Bosons with frustrated hopping on the stacked kagome lattice at fixed chemical potential: moment bootstrap

Each site of the infinite stacked kagome lattice (kagome layers directly above one another) holds any number of bosons, n = b†b. A site has 4 in-plane bonds and 2 interlayer bonds.
H = Σ_in-plane (b_i†b_j + h.c.) + ¼ Σ_interlayer (b_i†b_j + h.c.) + 20 Σ n_i(n_i − 1) − 8 Σ n_i.
Bound e, the lowest energy per site over all particle numbers.

Bounds and proved ranges are rounded outwards (lower ends down, upper ends up). Gaps come from the rounded bounds.

For a first lower bound, dropping (b_i + b_j)†(b_i + b_j) ≥ 0 from every bond leaves 20n(n − 1) − (25/2)n on each site. For n = 0, 1, 2, … this convex function starts 0, −25/2, 15, 165/2, so e ≥ −25/2.

Trial states give the upper bounds −8 from mean-field theory, which has n = 1; −8.092 from a product of clusters of 3 sites.

The bootstrap works with the moments of a large periodic lattice's ground state, which stays a ground state when averaged over the space group, complex conjugation and the global phase. Let 1 be a neighbour of site 0 across an in-plane bond and 2 be a neighbour across an interlayer bond, and average over the choices. Then
e = −8⟨n⟩ + 20⟨b†²b²⟩ + 4⟨b₀†b₁⟩ + ½⟨b₀†b₂⟩.
Minimizing this under constraints that the ground state obeys gives a lower bound. For any operators O, the matrix ⟨O†O′⟩ is positive (positivity), and ⟨[H, O]⟩ = 0 (stationarity). As no O can lower the energy, the matrix G(O, O′) = ½⟨O†[H, O′] + O′†[H, O]⟩ is positive too (stability). For example,
G(b, b) = 8⟨n⟩ − 40⟨b†²b²⟩ − 4⟨b₀†b₁⟩ − ½⟨b₀†b₂⟩
G(b†, b†) = −8 + 72⟨n⟩ + 40⟨b†²b²⟩ + 4⟨b₀†b₁⟩ + ½⟨b₀†b₂⟩
G(n, n) = −4⟨b₀†b₁⟩ − ½⟨b₀†b₂⟩
G(b², b²) = −24⟨b†²b²⟩ − 80⟨b†³b³⟩ − 8⟨b₀†²b₀b₁⟩ − ⟨b₀†²b₀b₂⟩
G(b†b², b†b²) = −32⟨b†²b²⟩ − 112⟨b†³b³⟩ − 40⟨b†⁴b⁴⟩ − 8⟨b₀†²b₀b₁⟩ − ⟨b₀†²b₀b₂⟩ − 4⟨b₀†³b₀²b₁⟩ − ½⟨b₀†³b₀²b₂⟩
G(b†², b†²) = 48 + 576⟨n⟩ + 504⟨b†²b²⟩ + 80⟨b†³b³⟩ + 16⟨b₀†b₁⟩ + 2⟨b₀†b₂⟩ + 8⟨b₀†²b₀b₁⟩ + ⟨b₀†²b₀b₂⟩
G(b, b†b²) = −32⟨b†²b²⟩ − 40⟨b†³b³⟩ − 4⟨b₀†²b₀b₁⟩ − ½⟨b₀†²b₀b₂⟩

The first rung is positivity for the operators 1, b₀², b₀³, and b, b† and n on site 0 and its 6 neighbours. Later rungs add stationarity and stability, which grow with the moments in use, and these groups of operators with their adjoints (not counting any that the first rung has):
hops (12 operators): b_i†b_j, n_j on bonds at site 0
far (36 operators): b within two steps
cubics (62 operators): b_i, n_i b_i, n_i b_j, b_i†b_j² on the hops' bonds
pairs (25 operators): b_i², b_i b_j there
quartics (37 operators): b_i†²b_i², b_i†²b_i b_j, n_i n_j there
integers: ⟨O†(n₀ − m)(n₀ − m − 1)O′⟩ is positive, for m = 0…3 and O of degree 2 or less
Each dual certificate is checked in interval arithmetic. Its residual is controlled by a priori bounds ⟨b†ᵏbᵏ⟩ ≤ 1.4, 0.42, 0.095, 0.034, … for k = 1, 2, …, which follow from G(bᵏ, bᵏ) ≥ 0.

Each row keeps the earlier constraints. Where there was a choice, the first column shows the gap that each candidate would leave, and the best was taken. Gaps to −8.092 are relative to the size of the best trial state's hopping energy, which is 0.178.
gap if added | added | moments | largest matrix | e ≥ | gap | seconds (other candidates excluded)
– | first rung | 15 | 8 | −10.501 | 1353% | 0.03
– | stationarity and stability | 28 | 8 | −10.501 | 1353% | 0.02
hops 489%, far 1353%, cubics 92%, pairs 1353%, quartics 1353%, integers 1349% | cubics | 131 | 38 | −8.255 | 92% | 0.1
hops 90%, far 83%, pairs 84%, quartics 91%, integers 70% | integers | 215 | 38 | −8.217 | 70% | 0.2
hops 70%, far 62%, pairs 70%, quartics 70% | far | 347 | 56 | −8.202 | 62% | 0.5
hops 62%, pairs 62%, quartics 62% | pairs | 419 | 56 | −8.202 | 62% | 2
hops 62%*, quartics 61% | quartics | 482 | 56 | −8.201 | 61% | 1
– | hops | 1500 | 57 | −8.200 | 61% | 12
The last rung has 132 stationarity equations. Its gap is 259% without stability, 81% without cubics, 69% without far, 62% without integers, 62%* without quartics and still 61% without any one of hops, pairs or stationarity. An asterisk means that the solver stalled short of the optimum, and the entry is the best that was certified with those constraints or some of them.

Some optimal moments of the first and last rungs follow. They are uncertified, and quantities at an optimum use their unrounded values. Extremizing a moment on the last rung, with the energy held below the best trial state's, proves a range for it. A dash marks a first-rung moment that isn't in e, or a range that wasn't calculated.
moment | first rung | last rung | proved range
⟨n⟩ | 1.0000 | 0.9994 | 0.9909 to 1.0004
⟨b†²b²⟩ | 0.0000 | 0.0095 | 0.0079 to 0.0099
⟨b₀†b₁⟩ | −0.500 | −0.094 | −0.099 to −0.082
⟨b₀†b₂⟩ | −1.000 | −0.035 | –
⟨n₀n₁⟩ | – | 0.997 | –
⟨b†³b³⟩ | – | 0.00004 | –
At the last optimum, G(b, b†b²)² ≤ G(b, b) G(b†b², b†b²) reads 0.111² ≤ 8.01 × 0.0817. The bounds leave open whether the density is exactly 1. Maximizing e under the same constraints, with no trial state, gives e ≤ −8.149, which beats every trial state and cuts the gap to 29%. In all, −8.200 ≤ e ≤ −8.149. Fitted to the last rung's moments, the operator A ≈ b₀ + 57.1n₀b₀ + 3.25 Σ_in-plane b_j + 0.55 Σ_interlayer b_j − 0.36n₀ Σ_in-plane b_j + 0.18n₀ Σ_interlayer b_j + 1.73 Σ_in-plane n_j b_j − 0.24 Σ_interlayer n_j b_j has ⟨A†A⟩ = 0.026 before rounding, against 1.0 for its first term alone, so its square is a nearly tight constraint.

With stationarity, stability, cubics, integers and far added, at other chemical potentials:
coefficient of Σ n | e ≥ | trial state's e | ⟨n⟩
−18 | −18.21 | −18.09 | 0.9922 to 1.0019
−28 | −28.21 | −28.09 | 0.9953 to 1.0049